Where Temple's bound loses for ¹A₁, ³A₁ and ³E in two electrons on charges 3/2, 1, 1, 1 and 1 (trigonal bipyramid, R = 2 bohr)

Two electrons move in the continuum around fixed point charges: X(1) and X(2) are the poles of a trigonal bipyramid with every edge R, and X(3), X(4) and X(5) go round its equator, where R = 2. In atomic units Ĥ = h₁ + h₂ + 1/r₁₂, with h = −∇²/2 − (3/2)/r_X(1) − 1/r_X(2) − 1/r_X(3) − 1/r_X(4) − 1/r_X(5). Energies omit the Coulomb energy among the centres, 6·1/2 + 3·(3/2)/2 + (3/2)/3.266 ≈ 5.709. The point group is C3v, with X(1) at (0, 0, 1.48), X(2) at (0, 0, −1.78) and X(3) at (1.15, 0, −0.15) and the others placed by symmetry. In each of the sectors ¹A₁ (totally symmetric), ³A₁ and ³E (transforming like x), the levels are E₀ ≤ E₁ ≤ …, with each multiplet counted once. How is a trial function's residual spread over kinetic energy, and what does weighting it gain?

Bounds are rounded outwards (lower ones and ρ down, upper ones up), and gaps and percentages come from the printed numbers. Gaps, w and w·m are rounded up, and shares of ‖r‖² down.

Certified lower bounds on the levels of h include −3.2410 (1a₁), −2.6471 (2a₁), −2.2892 (1e), −1.9714 (3a₁), −1.5500 (4a₁) and −1.4775 (2e). Their sums bound the levels of Ĥ, as the repulsion is positive. Bazley's projection, 1/r₁₂ ≥ (Q r₁₂ Q)⁻¹ with Q spanned by the pairs of 32 orbitals, restores part of it:

sector | some low configurations without repulsion | Bazley's E₀ ≥ | Bazley's E₁ ≥
¹A₁ | (1a₁)² −6.4820, 1a₁ 2a₁ −5.8881, (2a₁)² −5.2942 | −5.8378 | −5.2029
³A₁ | 1a₁ 2a₁ −5.8881, 1a₁ 3a₁ −5.2124, 1a₁ 4a₁ −4.7910 | −5.4394 | −4.7783
³E | 1a₁ 1e −5.5302, 2a₁ 1e −4.9363, 1a₁ 2e −4.7185 | −5.0626 | −4.4846

For a normalized ψ of K symmetrized correlated Gaussians, λ = ⟨Ĥ⟩ is an upper bound and r = (Ĥ − λ)ψ is the residual. If λ < ρ ≤ E₁, then (Ĥ − E₀)(Ĥ − ρ) ≥ 0, which gives Temple's E₀ ≥ λ − ‖r‖²/(ρ − λ). Even with half its kinetic energy, h is certified to stay above −4.6. So with T the electrons' kinetic energy and any s > 0, Ĥ + c ≥ (T + s)/2 for c = 9.2 + s/2. Dividing the product by Ĥ + c discounts the residual's short wavelengths, and gives the weighted bound E₀ ≥ λ − μ(ρ + c)/(ρ − λ) for a certified μ ≥ 2⟨r|(T + s)⁻¹|r⟩. Both norms are rounded up far enough to cover the rounding of λ.

Both norms come from m(t) = ⟨r|exp(−tT)|r⟩, in which kinetic energies above about 1/t are damped: ‖r‖² = m(0), and μ must be at least 2∫exp(−st)m(t)dt over t > 0. That integrand is convex, so trapezoids overestimate it, and any μ ≥ Σ w·m will do. The weight w is exp(−st) times the lengths of the intervals beside t, with 2/s for the unbounded one. Each sector's first table has m for several bases, and that sum for the largest, all rounded up. Its second compares some smaller bases' gaps with their error, estimated by the height δ of their λ above the best one.

¹A₁ has ρ = −5.203, s = 2 and c = 10.2:

t | m, K = 8 | m, K = 32 | m, K = 128 | w | w·m
0 | 0.959 | 0.328 | 0.0500 | 0.000100 | 5.00×10⁻⁶
0.0001 | not computed | not computed | 0.00466 | 0.000500 | 2.33×10⁻⁶
0.0005 | not computed | 0.0736 | 0.00156 | 0.00190 | 2.97×10⁻⁶
0.002 | 0.395 | 0.0295 | 0.000560 | 0.00947 | 5.31×10⁻⁶
0.01 | 0.156 | 0.00977 | 0.000156 | 0.0471 | 7.35×10⁻⁶
0.05 | 0.0479 | 0.00252 | 4.00×10⁻⁵ | 0.172 | 6.88×10⁻⁶
0.2 | 0.0130 | 0.000561 | 6.30×10⁻⁶ | 0.637 | 4.02×10⁻⁶
1 | 0.00192 | 3.67×10⁻⁵ | 3.03×10⁻⁷ | 0.244 | 7.40×10⁻⁸

The sum is at most 3.40×10⁻⁵. With μ = 3.40×10⁻⁵ and λ = −5.813594 the gap is 3.40×10⁻⁵·4.997/0.610594 ≤ 0.000279, against Temple's 0.0500/0.610594 ≤ 0.0819. So E₀ ∈ [−5.813873, −5.813594].

K | λ | δ | ‖r‖² | μ | Temple gap/δ | weighted gap/δ
1 | −5.585 | 0.229 | 1.55 | 0.308 | 18 | 18
2 | −5.697 | 0.117 | 1.80 | 0.195 | 31 | 17
4 | −5.767 | 0.0466 | 1.38 | 0.0822 | 53 | 16
8 | −5.798 | 0.0156 | 0.959 | 0.0302 | 103 | 16
16 | −5.8099 | 0.00369 | 0.604 | 0.00848 | 270 | 19

³A₁ has ρ = −4.779, s = 2 and c = 10.2:

t | m, K = 8 | m, K = 32 | m, K = 128 | w | w·m
0 | 1.08 | 0.396 | 0.0638 | 2.00×10⁻⁵ | 1.28×10⁻⁶
2×10⁻⁵ | not computed | not computed | 0.00962 | 0.000100 | 9.62×10⁻⁷
0.0001 | not computed | not computed | 0.00353 | 0.000480 | 1.70×10⁻⁶
0.0005 | not computed | 0.0750 | 0.00117 | 0.00190 | 2.23×10⁻⁶
0.002 | 0.383 | 0.0288 | 0.000465 | 0.00947 | 4.41×10⁻⁶
0.01 | 0.174 | 0.00887 | 0.000159 | 0.0471 | 7.49×10⁻⁶
0.05 | 0.0583 | 0.00236 | 4.48×10⁻⁵ | 0.172 | 7.71×10⁻⁶
0.2 | 0.0112 | 0.000489 | 7.30×10⁻⁶ | 0.637 | 4.66×10⁻⁶
1 | 0.000757 | 3.13×10⁻⁵ | 2.90×10⁻⁷ | 0.244 | 7.08×10⁻⁸

The sum is at most 3.06×10⁻⁵. With μ = 3.06×10⁻⁵ and λ = −5.429892 the gap is 3.06×10⁻⁵·5.421/0.650892 ≤ 0.000255, against Temple's 0.0638/0.650892 ≤ 0.0981. So E₀ ∈ [−5.430147, −5.429892].

K | λ | δ | ‖r‖² | μ | Temple gap/δ | weighted gap/δ
1 | −5.186 | 0.244 | 2.14 | 0.339 | 22 | 19
2 | −5.317 | 0.113 | 2.06 | 0.170 | 34 | 15
4 | −5.376 | 0.0539 | 1.96 | 0.0983 | 61 | 17
8 | −5.413 | 0.0169 | 1.08 | 0.0315 | 101 | 16
16 | −5.4254 | 0.00449 | 0.606 | 0.00925 | 209 | 17

³E has ρ = −4.485, s = 2 and c = 10.2:

t | m, K = 8 | m, K = 32 | m, K = 128 | w | w·m
0 | 0.806 | 0.291 | 0.0584 | 0.000100 | 5.84×10⁻⁶
0.0001 | not computed | not computed | 0.00662 | 0.000500 | 3.31×10⁻⁶
0.0005 | not computed | 0.0737 | 0.00232 | 0.00190 | 4.41×10⁻⁶
0.002 | 0.357 | 0.0260 | 0.000906 | 0.00947 | 8.58×10⁻⁶
0.01 | 0.137 | 0.00876 | 0.000356 | 0.0471 | 1.68×10⁻⁵
0.05 | 0.0443 | 0.00264 | 0.000104 | 0.172 | 1.79×10⁻⁵
0.2 | 0.0115 | 0.000579 | 1.98×10⁻⁵ | 0.637 | 1.27×10⁻⁵
1 | 0.000851 | 3.62×10⁻⁵ | 9.75×10⁻⁷ | 0.244 | 2.38×10⁻⁷

The sum is at most 6.98×10⁻⁵. With μ = 6.98×10⁻⁵ and λ = −5.049142 the gap is 6.98×10⁻⁵·5.715/0.564142 ≤ 0.000708, against Temple's 0.0584/0.564142 ≤ 0.104. So E₀ ∈ [−5.049850, −5.049142].

K | λ | δ | ‖r‖² | μ | Temple gap/δ | weighted gap/δ
1 | −4.851 | 0.198 | 1.21 | 0.238 | 17 | 19
2 | −4.937 | 0.112 | 1.04 | 0.125 | 21 | 14
4 | −5.013 | 0.0361 | 1.12 | 0.0613 | 59 | 18
8 | −5.035 | 0.0141 | 0.806 | 0.0268 | 104 | 20
16 | −5.0452 | 0.00394 | 0.512 | 0.00799 | 232 | 21

At most 2.72 m(t) of ‖r‖² can lie at kinetic energies T < 1/t, so the rest lies higher. That share is shown for the largest basis, using a lower bound on its ‖r‖². The table also gives the factors by which the error and the two norms fall as K grows, and the enclosure's width relative to the ionization energy (the ion's ground energy, from a separate trial function, less this level's upper bound: −3.240 + 5.813 = 2.573 for ¹A₁, −3.240 + 5.429 = 2.189 for ³A₁, −3.240 + 5.049 = 1.809 for ³E).

sector | share of ‖r‖² | K | δ falls by | μ by | ‖r‖² by | width | seconds for the largest basis
¹A₁ | 1 − 2.72·0.00466/0.0499 ≥ 74% at T > 10000 | 4 → 16 | 13 | 9.7 | 2.3 | 0.011% | 45
³A₁ | 1 − 2.72·0.00353/0.0636 ≥ 84% at T > 10000 | 4 → 16 | 12 | 11 | 3.2 | 0.012% | 50
³E | 1 − 2.72·0.00232/0.0582 ≥ 89% at T > 2000 | 4 → 16 | 9.2 | 7.7 | 2.2 | 0.039% | 49